Cutting a C₂₃H₁₇ radical with four hexagons into fragments: lower bounds in the Hubbard model

The molecule is C₂₃H₁₇, with the SMILES C=Cc1ccc2c([CH]c3ccccc3)cc3ccccc3c2c1. Its 23 carbons, numbered in that order, have one π orbital each, and the 26 bonds are 1–2–…–14, 15–16–…–23, 3–23, 6–22, 7–15, 9–14 and 16–21. The Hamiltonian is H = −t Σ hᵢⱼ + U Σ nᵢ↑nᵢ↓, where hᵢⱼ = Σσ (c†ᵢσ cⱼσ + h.c.) hops along a bond. Here t = 1 and U = 6, so energies are in units of t.

We bound E₀, the lowest energy of this finite lattice model with 23 π electrons, using interacting pieces of at most six atoms.

Bounds are rounded outwards (lower ones down, upper ones up, after a tiny safety margin that can shift even round values). Gaps and percentages come from the printed numbers.

From above, the best determinant found gives −8.351 and a matrix-product state of bond dimension 300 gives E₀ ≤ −10.634, with a hopping energy of −19.7. For a lower bound, put xᵢ = nᵢ − 1 and qᵢ = xᵢ²/2. Since Σxᵢ = 0, the on-site terms equal 6Σqᵢ. If H is cut into pieces, E₀ is at least the sum of their lowest eigenvalues, each taken over all electron numbers N and spins S (Anderson's bound).

Start with the bonds. Each term is shared equally among those of the 26 pieces that contain it. Like pieces share a row.

piece | how many | N, S | energy ≥
−h₁₂ + 6q₁ + 3q₂ | 1 | 2, 0 | −0.7604
−h₂₃ + 3q₂ + 2q₃ | 13 | 2, 0 | −1.1085
−h₄₅ + 3(q₄ + q₅) | 8 | 2, 0 | −1.0001
−h₆₇ + 2(q₆ + q₇) | 4 | 2, 0 | −1.2361

So E₀ ≥ −0.7604 − 13×1.1085 − 8×1.0001 − 4×1.2361 = −28.1161. The pieces' ground states disagree: ⟨q₂⟩ is 0.063 in {1, 2} but 0.117 in {2, 3} (the symmetry-averaged trial state has 0.058). Moving a little of a term to the piece where it contributes the higher energy raises the sum.

The next table tunes the shares, then adds a free-electron piece that spans the whole graph (its minimum is −Σ|one-electron levels|), and then lets overlapping pieces trade terms Sᵢ·Sⱼ, xᵢxⱼ and longer hops that cancel in the sum. A piece that lies inside a larger one is dropped. A linking piece is a bond that those rings miss, with its neighbours if that makes at most six.

pieces | how many | atoms in each | equal | tuned | free piece | trades | gap/hopping energy | seconds
bonds | 26 | 2 | −28.12 | −27.91 | −23.39 | −23.39 | 65% | 5.9
stars (an atom and its neighbours) | 22 | 3–4 | −16.27 | −13.42 | −13.42 | −13.24 | 13% | 9.3
connected triples | 36 | 3 | −17.93 | −15.53 | −15.53 | −15.48 | 25% | 10
hexagons with linking pieces | 7 | 5–6 | −14.16 | −12.97 | −12.97 | −12.80 | 11% | 23
connected sets of four | 57 | 4 | −17.33 | −12.98 | −12.98 | −12.50 | 9.5% | 99
bonds with all their neighbours | 25 | 4–6 | −15.62 | −12.40 | −12.40 | −12.03 | 7.1% | 87

For the bonds with all their neighbours, the three steps remove 65%, 0% and 7% of the equal shares' gap. The connected sets of four end above the hexagons with linking pieces, although the latter have up to six atoms.

Here is a whole certificate on the hexagons with linking pieces, with the shares from the column “tuned” rounded. A piece's slack is its mean in the trial state less its bound.

piece | copies | N, S | energy ≥ | slack
−(h₁₂ + h₂₃) − 0.5h₃₄ − 0.4h₃,₂₃ + 6(q₁ + q₂) + 4.9q₃ + 0.7q₄ − 0.1q₂₃ | 1 | 4, 0 or 6, 0 | −1.365 | 0.111
−0.5h₃₄ − 0.6(h₃,₂₃ + h₆,₂₂) − (h₄₅ + h₅₆ + h₂₂,₂₃) + 1.1q₃ + 5.3q₄ + 6q₅ + 3.5q₆ + 2.4q₂₂ + 6.1q₂₃ | 1 | 6, 0 | −2.438 | 0.400
−0.9h₆₇ − 0.8h₇₈ − 0.5h₇,₁₅ − 0.2h₈₉ + 1.6q₆ + 6.3q₇ + 2.9q₈ − 0.1q₉ + 0.1q₁₅ | 1 | 5, 1/2 | −1.194 | 0.340
−0.1h₆₇ − 0.4h₆,₂₂ − 0.5h₇,₁₅ − (h₁₅,₁₆ + h₂₁,₂₂) − 0.6h₁₆,₂₁ + 0.9q₆ − 0.2q₇ + 5.9q₁₅ + 3.4q₁₆ + 4.1q₂₁ + 3.6q₂₂ | 1 | 6, 0 | −2.038 | 0.854
−0.2h₇₈ − 0.8h₈₉ − 0.6(h₉,₁₀ + h₉,₁₄) − 0.1q₇ + 3.1q₈ + 6.6q₉ + 0.6(q₁₀ + q₁₄) | 1 | 5, 1/2 | −0.970 | 0.172
−0.4(h₉,₁₀ + h₉,₁₄) − (h₁₀,₁₁ + h₁₁,₁₂ + h₁₂,₁₃ + h₁₃,₁₄) − 0.5q₉ + 5.4(q₁₀ + q₁₄) + 6(q₁₁ + q₁₂ + q₁₃) | 1 | 6, 0 | −2.185 | 0.068
−(h₁₆,₁₇ + h₁₇,₁₈ + h₁₈,₁₉ + h₁₉,₂₀ + h₂₀,₂₁) − 0.4h₁₆,₂₁ + 2.6q₁₆ + 6(q₁₇ + q₁₈ + q₁₉ + q₂₀) + 1.9q₂₁ | 1 | 6, 0 | −2.801 | 0.412

So E₀ ≥ −1.365 − 2.438 − 1.194 − 2.038 − 0.970 − 2.185 − 2.801 = −12.991. The slacks add up to 2.357, which is this certificate's gap, and 36% of that lies in the piece on {6, 7, 15, 16, 21, 22}. The best entry in the table of all the cuts gives −12.03 ≤ E₀ ≤ −10.634.